Cutting a C₂₂H₁₆ non-Kekulé diradical with four hexagons into fragments: lower bounds in the Hubbard model

The molecule is C₂₂H₁₆, with the SMILES [CH2]C(=Cc1ccccc1)c1cc2c3c(cccc3c1)C=C[CH]2. Its 22 carbons, numbered in that order, have one π orbital each, and the 25 bonds are 1–2–…–9, 10–11–…–19, 20–21–22, 2–10, 4–9, 10–19, 12–22, 13–18 and 14–20. The Hamiltonian is H = −t Σ hᵢⱼ + U Σ nᵢ↑nᵢ↓, where hᵢⱼ = Σσ (c†ᵢσ cⱼσ + h.c.) hops along a bond. Here t = 1 and U = 4, so energies are in units of t.

We bound E₀, the lowest energy of this finite lattice model with 22 π electrons, using interacting pieces of at most six atoms.

Bounds are rounded outwards (lower ones down, upper ones up), unless marked “about”. Gaps and percentages come from the printed numbers.

From above, the best determinant found, which breaks spin symmetry with |n↑ − n↓| up to 0.88, gives −11.534 and a matrix-product state of bond dimension 300 gives E₀ ≤ −13.927, with a hopping energy of −23.8. For a lower bound, put xᵢ = nᵢ − 1 and qᵢ = xᵢ²/2. Since Σxᵢ = 0, the on-site terms equal 4Σqᵢ. If H is cut into pieces, E₀ is at least the sum of their lowest eigenvalues, each taken over all electron numbers N and spins S (Anderson's bound).

Start with the hexagons with linking pieces. A linking piece is a bond that those rings miss, with its neighbours if that makes at most six. Each term is shared equally among those of the seven pieces that contain it. Like pieces share a row.

piece | how many | N, S | energy ≥
−(1/2)(h₁₂ + h₂,₁₀ + h₃₄) − (1/3)h₂₃ + 2q₁ + (4/3)(q₂ + q₃ + q₄ + q₁₀) | 1 | 5, 1/2 | −1.3508
−(1/2)(h₁₂ + h₂,₁₀ + h₁₀,₁₁ + h₁₀,₁₉) − (1/3)h₂₃ + 2(q₁ + q₁₁ + q₁₉) + (4/3)(q₂ + q₃ + q₁₀) | 1 | 6, 0 | −1.4458
−(1/3)h₂₃ − (1/2)(h₃₄ + h₄₅ + h₄₉) + (4/3)(q₂ + q₃ + q₄) + 2(q₅ + q₉) | 1 | 5, 1/2 | −1.1615
−(1/2)(h₄₅ + h₄₉) − (h₅₆ + h₆₇ + h₇₈ + h₈₉) + (4/3)q₄ + 2(q₅ + q₉) + 4(q₆ + q₇ + q₈) | 3 | 6, 0 | −3.4138
−(1/2)(h₁₀,₁₁ + h₁₀,₁₉ + h₁₂,₁₃ + h₁₃,₁₈) − (h₁₁,₁₂ + h₁₈,₁₉) + (4/3)(q₁₀ + q₁₃) + 2(q₁₁ + q₁₂ + q₁₈ + q₁₉) | 1 | 6, 0 | −3.3096

So E₀ ≥ −1.3508 − 1.4458 − 1.1615 − 3×3.4138 − 3.3096 = −17.5091. The pieces' ground states disagree: ⟨h₂₃⟩ is 0.45 in {1, 2, 3, 4, 10} but 1.24 in {2, 3, 4, 5, 9} (the symmetry-averaged trial state has 0.91), and ⟨q₁₁⟩ is 0.064 in {1, 2, 3, 10, 11, 19} but 0.162 in {10, 11, 12, 13, 18, 19} (the trial state has 0.103). Moving a little of a term to the piece where it contributes the higher energy raises the sum.

The next table tunes the shares, then adds a free-electron piece that spans the whole graph (its minimum is −Σ|one-electron levels|), and then lets overlapping pieces trade terms Sᵢ·Sⱼ, xᵢxⱼ and longer hops that cancel in the sum. A piece that lies inside a larger one is dropped.

pieces | how many | atoms in each | equal | tuned | free piece | trades | gap/hopping energy | seconds
bonds | 25 | 2 | −32.73 | −32.63 | −24.77 | −24.77 | 46% | 3.8
stars (an atom and its neighbours) | 21 | 3–4 | −19.57 | −17.01 | −17.01 | −16.69 | 12% | 7.4
connected triples | 35 | 3 | −21.49 | −19.59 | −19.14 | −19.10 | 22% | 10
hexagons with linking pieces | 7 | 5–6 | −17.51 | −16.46 | −16.39 | −16.23 | 9.7% | 22
connected sets of four | 55 | 4 | −21.25 | −16.52 | −16.52 | −15.91 | 8.3% | 43
bonds with all their neighbours | 24 | 4–6 | −19.05 | −16.01 | −16.01 | −15.39 | 6.1% | 51

For the bonds with all their neighbours, the three steps remove 59%, 0% and 12% of the equal shares' gap. The connected sets of four end above the hexagons with linking pieces, although the latter have up to six atoms. Without the free piece, the tuned bonds do worse than simply dropping U, which gives about −29.58.

Here is a whole certificate on the bonds with all their neighbours, with the shares from the column “tuned” rounded. Two pieces are left with no terms. Copies are images under the symmetries of H. A piece's slack is its mean in the symmetry-averaged trial state less its bound.

piece | copies | N, S | energy ≥ | slack
−(h₁₂ + h₂₃) − 0.5h₂,₁₀ − 0.3h₃₄ + 4q₁ + 3.8q₂ + 3.3q₃ − 0.1q₄ + 0.1q₁₀ | 1 | 5, 1/2 | −1.666 | 0.152
−0.25h₂,₁₀ − 0.5h₁₀,₁₁ − 0.4h₁₀,₁₉ − 0.1h₁₁,₁₂ + 0.1q₂ + 2.05q₁₀ + 1.6q₁₁ − 0.1q₁₂ + 0.45q₁₉ | 2 | 4, 1 or 6, 1 | −0.789 | 0.115
−0.35(h₃₄ + h₄₉) − 0.5h₄₅ − 0.15h₅₆ + 0.35q₃ + 2.15q₄ + 1.6q₅ − 0.15q₆ + 0.3q₉ | 2 | 5, 1/2 | −0.855 | 0.114
−0.15h₄₅ − 0.45h₅₆ − 0.35h₆₇ − 0.1q₄ + 1.5q₅ + 2q₆ + 0.45q₇ | 2 | 4, 0 | −0.643 | 0.075
−0.4h₅₆ − 0.5h₆₇ − 0.15h₇₈ + 0.6q₅ + 2.3q₆ + 1.55q₇ − 0.15q₈ | 2 | 4, 0 | −0.705 | 0.076
−0.1h₁₀,₁₁ − 0.5h₁₁,₁₂ − 0.3h₁₂,₁₃ − 0.35h₁₂,₂₂ − 0.1q₁₀ + 1.5q₁₁ + 1.9q₁₂ + 0.15q₁₃ + 0.3q₂₂ | 2 | 4, 1 or 6, 1 | −0.817 | 0.132
−0.2(h₁₁,₁₂ + h₁₂,₂₂) − 0.35h₁₂,₁₃ − 0.1(h₁₃,₁₄ + h₁₃,₁₈) + 0.25q₁₁ + 1.25q₁₂ + q₁₃ + 0.2q₂₂ | 2 | tie, 5 to 7 electrons | −0.596 | 0.095
−0.2h₁₁,₁₂ − 0.15h₁₂,₁₃ − 0.25h₁₂,₂₂ − 0.05h₂₁,₂₂ + 0.2q₁₁ + 1.1q₁₂ + 0.1q₁₃ − 0.05q₂₁ + 0.85q₂₂ | 2 | 4, 1 or 6, 1 | −0.400 | 0.073
−0.1(h₁₂,₁₃ + h₁₃,₁₈) − 0.4h₁₃,₁₄ − 0.3(h₁₄,₁₅ + h₁₄,₂₀) + 1.3q₁₃ + 1.6q₁₄ + 0.25(q₁₅ + q₂₀) | 1 | tie, 5 to 7 electrons | −0.756 | 0.124
−0.2h₁₂,₂₂ − 0.4h₂₀,₂₁ − 0.6h₂₁,₂₂ − 0.15q₁₂ + 0.65q₂₀ + 2.1q₂₁ + 2.05q₂₂ | 2 | 4, 0 | −0.837 | 0.102
−0.2h₁₃,₁₄ − 0.3h₁₄,₁₅ − 0.25h₁₄,₂₀ − 0.1h₁₅,₁₆ + 0.1q₁₃ + 1.35q₁₄ + q₁₅ − 0.05q₁₆ + 0.2q₂₀ | 2 | 5, 1/2 | −0.551 | 0.086
−0.15h₁₄,₁₅ − 0.5h₁₅,₁₆ − 0.35h₁₆,₁₇ − 0.15q₁₄ + 1.9q₁₅ + 2q₁₆ + 0.6q₁₇ | 2 | 3, 1/2 or 5, 1/2 | −0.657 | 0.091

So E₀ ≥ −1.666 − 2×0.789 − 2×0.855 − 2×0.643 − 2×0.705 − 2×0.817 − 2×0.596 − 2×0.400 − 0.756 − 2×0.837 − 2×0.551 − 2×0.657 = −16.122. The slacks of all copies add up to 2.194, which is this certificate's gap up to rounding, and 12% of that lies in the piece on {10, 11, 12, 13, 22} and its image. The best entry in the table of all the cuts gives −15.39 ≤ E₀ ≤ −13.927.